A ring of 18 squares around 1/3 of a flux quantum

· A · · · · ·
· B C D E F ·
G H I J ○ K ·
L M N O P Q R

A flux f = 1/3 threads the hole ○, and the lettered unit squares are field-free, with Neumann walls. Bound the lowest eigenvalue λ₁ of the continuum magnetic Laplacian.

Bounds, including those on the difference between two levels, are rounded outwards (lower ones down, upper ones up). Gaps and that difference come from the printed bounds.

For an upper bound, let ψ have constant modulus, and let its phase change only across the strips from the hole to the outside: E, K and P of length 1; GHIJ of length 4. They add like resistors, to Σ1/length = 13/4, so λ₁ ≤ (2π/3)²/(18×13/4) ≤ 0.0750.

From below, split ψ into its means on the squares and a remainder, which costs at least π². That gives 1/λ₁ ≤ 1/a + 1/π², where a is the lowest level of the squares' graph Laplacian, with the phase 2π/3 on OP. Less 0.0282, that matrix has these Gaussian pivots:

square | neighbours | diagonal | pivot
A | B | 0.9718 | 0.972
B | A C H | 2.9718 | 1.943
C | B D I | 2.9718 | 2.457
D | C E J | 2.9718 | 2.565
E | D F | 1.9718 | 1.582
F | E K | 1.9718 | 1.340
G | H L | 1.9718 | 1.972
H | B G I M | 3.9718 | 2.819
I | C H J N | 3.9718 | 2.918
J | D I O | 2.9718 | 1.887
K | F Q | 1.9718 | 1.195
L | G M | 1.9718 | 1.348
M | H L N | 2.9718 | 1.395
N | I M O | 2.9718 | 1.291
O | J N P | 2.9718 | 0.839
P | O Q | 1.9718 | 0.780
Q | K P R | 2.9718 | 1.029
R | Q | 0.9718 | 0.00016

All 18 are positive, so a > 0.0282 and λ₁ ≥ 0.0281. On Crouzeix–Raviart triangles of diameter h:

h | edges | Liu's bound | linear Ritz | gap/Ritz | time
1 | 121 | 0.0312 | 0.0396 | 21% | 20 ms
1/2 | 458 | 0.0332 | 0.0366 | 9.3% | 30 ms
1/4 | 1780 | 0.0341 | 0.0355 | 3.9% | 70 ms
1/8 | 7016 | 0.03453 | 0.03507 | 1.5% | 0.3 s

Given Liu's bound on a higher level, Lehmann–Goerisch with quartic elements encloses two.

f | graph bound | given | λ₁ | λ₂ | strips' bound
1/12 | 0.00207 | λ₃ ≥ 0.608 | 0.002617 to 0.002618 | 0.2130 to 0.2131 | π²/2106 ≤ 0.00469
1/6 | 0.00810 | λ₃ ≥ 0.601 | 0.01015 to 0.01016 | 0.2071 to 0.2072 | 2π²/1053 ≤ 0.0188
1/4 | 0.0172 | λ₃ ≥ 0.588 | 0.02156 to 0.02157 | 0.1978 to 0.1979 | π²/234 ≤ 0.0422
1/3 | 0.0281 | λ₃ ≥ 0.575 | 0.03479 to 0.03480 | 0.1865 to 0.1866 | 8π²/1053 ≤ 0.0750
5/12 | 0.0376 | λ₃ ≥ 0.564 | 0.04625 to 0.04626 | 0.1763 to 0.1764 | 25π²/2106 ≤ 0.118
1/2 | 0.0416 | λ₃ ≥ 0.56 | 0.05100 to 0.05101 | 0.1720 to 0.1721 | 2π²/117 ≤ 0.169

At f = 1/2 they avoid crossing by 0.120 to 0.122, and the lower quartic state has these probabilities, in percent and uncertified:

   ·  9.6    ·    ·    ·    ·    ·
   ·  9.0  7.4  4.9  2.1  0.5    ·
 9.9  9.0  7.3  5.4    ○  0.1    ·
10.0  9.0  7.3  5.0  2.3  0.7  0.5